Three-spin clusters in a Heisenberg magnet on an infinite chain of corner-sharing squares

Site i has spin sᵢ and spin vector Sᵢ (ħ = 1). H is the sum of h over all shifts of the site numbers by multiples of 3. Enclose the ground-state energy per cell, e₀, for
  (a) h = 4S₁·S₂ + 4S₁·S₃ + S₂·S₄ + S₃·S₄, with all spins 1/2
  (b) h = 4S₁·S₂ + 4S₁·S₃ − S₂·S₄ − S₃·S₄, with all spins 1/2
  (c) h = 5S₁·S₂ + 5S₁·S₃ + S₂·S₄ + S₃·S₄, with all spins 1/2

Bounds are rounded outwards (lower ones down, upper ones up). Percentages come from the rounded numbers as printed.

(a) Giving each term its own lowest eigenvalue, e₀ ≥ −15/2. On the doublets of three spins ½, the swaps 2Sᵢ·Sⱼ + ½ act as reflections in mirrors 60° apart. So a cluster with couplings u, v, w has the levels −(u + v + w)/4 ± R/2, with R² = u² + v² + w² − uv − uw − vw, and a quartet at (u + v + w)/4. Translates of a term count as the same term. Split h into these parts:
  4S₁·S₂ + 4S₁·S₃ has R² = 16 + 16 − 16 = 16, minimum −4
  S₂·S₄ + S₃·S₄ has R² = 1 + 1 − 1 = 1, minimum −1
So e₀ ≥ −5.

For an upper bound, take the state, repeated every three sites, with
  S₁ and S₂ + S₃ (spin 1) coupled to spin 1/2 up, with scalar product −1 and ⟨S₁ᶻ⟩ = −1/6, ⟨S₂ᶻ⟩ = ⟨S₃ᶻ⟩ = 1/3
In a group of sites at its largest spin p, Sᵢ acts as sᵢ/p times the group's spin, and an inner bond gives sᵢsⱼ. The moments follow from a rule: if spins p and q are coupled to total spin S with Sᶻ = S, the first has the mean z component [S(S+1) + p(p+1) − q(q+1)]/(2S + 2). A bond between separate factors of the state gives ⟨Sᵢᶻ⟩⟨Sⱼᶻ⟩. This gives ⟨h⟩ = 4·(−1/2) + 4·(−1/2) + (1/3)·(−1/6) + (1/3)·(−1/6) = −37/9 ≤ −4.1111.

Hence −5 ≤ e₀ ≤ −4.1111, a gap of 22% of the trial energy's depth below the spectrum's mean (at 0). A ring of 12 sites gives −4.203 (uncertified).

(b) Term by term, e₀ ≥ −13/2. Split h into these parts:
  −S₂·S₄ ≥ −1/4
  −S₃·S₄ ≥ −1/4
  4S₁·S₂ + 4S₁·S₃ has R² = 16, minimum −4
So e₀ ≥ −9/2 = −4.5.

For an upper bound, take the state, repeated every six sites, with
  S₂ + S₃ (spin 1) and S₁ coupled to spin 1/2 down, with scalar product −1 and ⟨S₁ᶻ⟩ = 1/6, ⟨S₂ᶻ⟩ = ⟨S₃ᶻ⟩ = −1/3
  S₅ + S₆ (spin 1) and S₄ coupled to spin 1/2 up, with scalar product −1 and ⟨S₄ᶻ⟩ = −1/6, ⟨S₅ᶻ⟩ = ⟨S₆ᶻ⟩ = 1/3
Two cells give e₀ ≤ [4·(−1/2) + 4·(−1/2) − (−1/3)·(−1/6) − (−1/3)·(−1/6) + 4·(−1/2) + 4·(−1/2) − (1/3)·(1/6) − (1/3)·(1/6)]/2 = −37/9 ≤ −4.1111.

Hence −4.5 ≤ e₀ ≤ −4.1111, a gap of 9.5% of the trial energy's depth below the spectrum's mean (at 0). A ring of 12 sites gives −4.260.

(c) Term by term, e₀ ≥ −9. Split h into these parts:
  5S₁·S₂ + 5S₁·S₃ has R² = 25 + 25 − 25 = 25, minimum −5
  S₂·S₄ + S₃·S₄ has R² = 1, minimum −1
So e₀ ≥ −6.

For an upper bound, take the state, repeated every three sites, with
  S₁ and S₂ + S₃ (spin 1) coupled to spin 1/2 up, with scalar product −1 and ⟨S₁ᶻ⟩ = −1/6, ⟨S₂ᶻ⟩ = ⟨S₃ᶻ⟩ = 1/3
This gives ⟨h⟩ = 5·(−1/2) + 5·(−1/2) + (1/3)·(−1/6) + (1/3)·(−1/6) = −46/9 ≤ −5.1111.

Hence −6 ≤ e₀ ≤ −5.1111, a gap of 17% of the trial energy's depth below the spectrum's mean (at 0). A ring of 12 sites gives −5.184.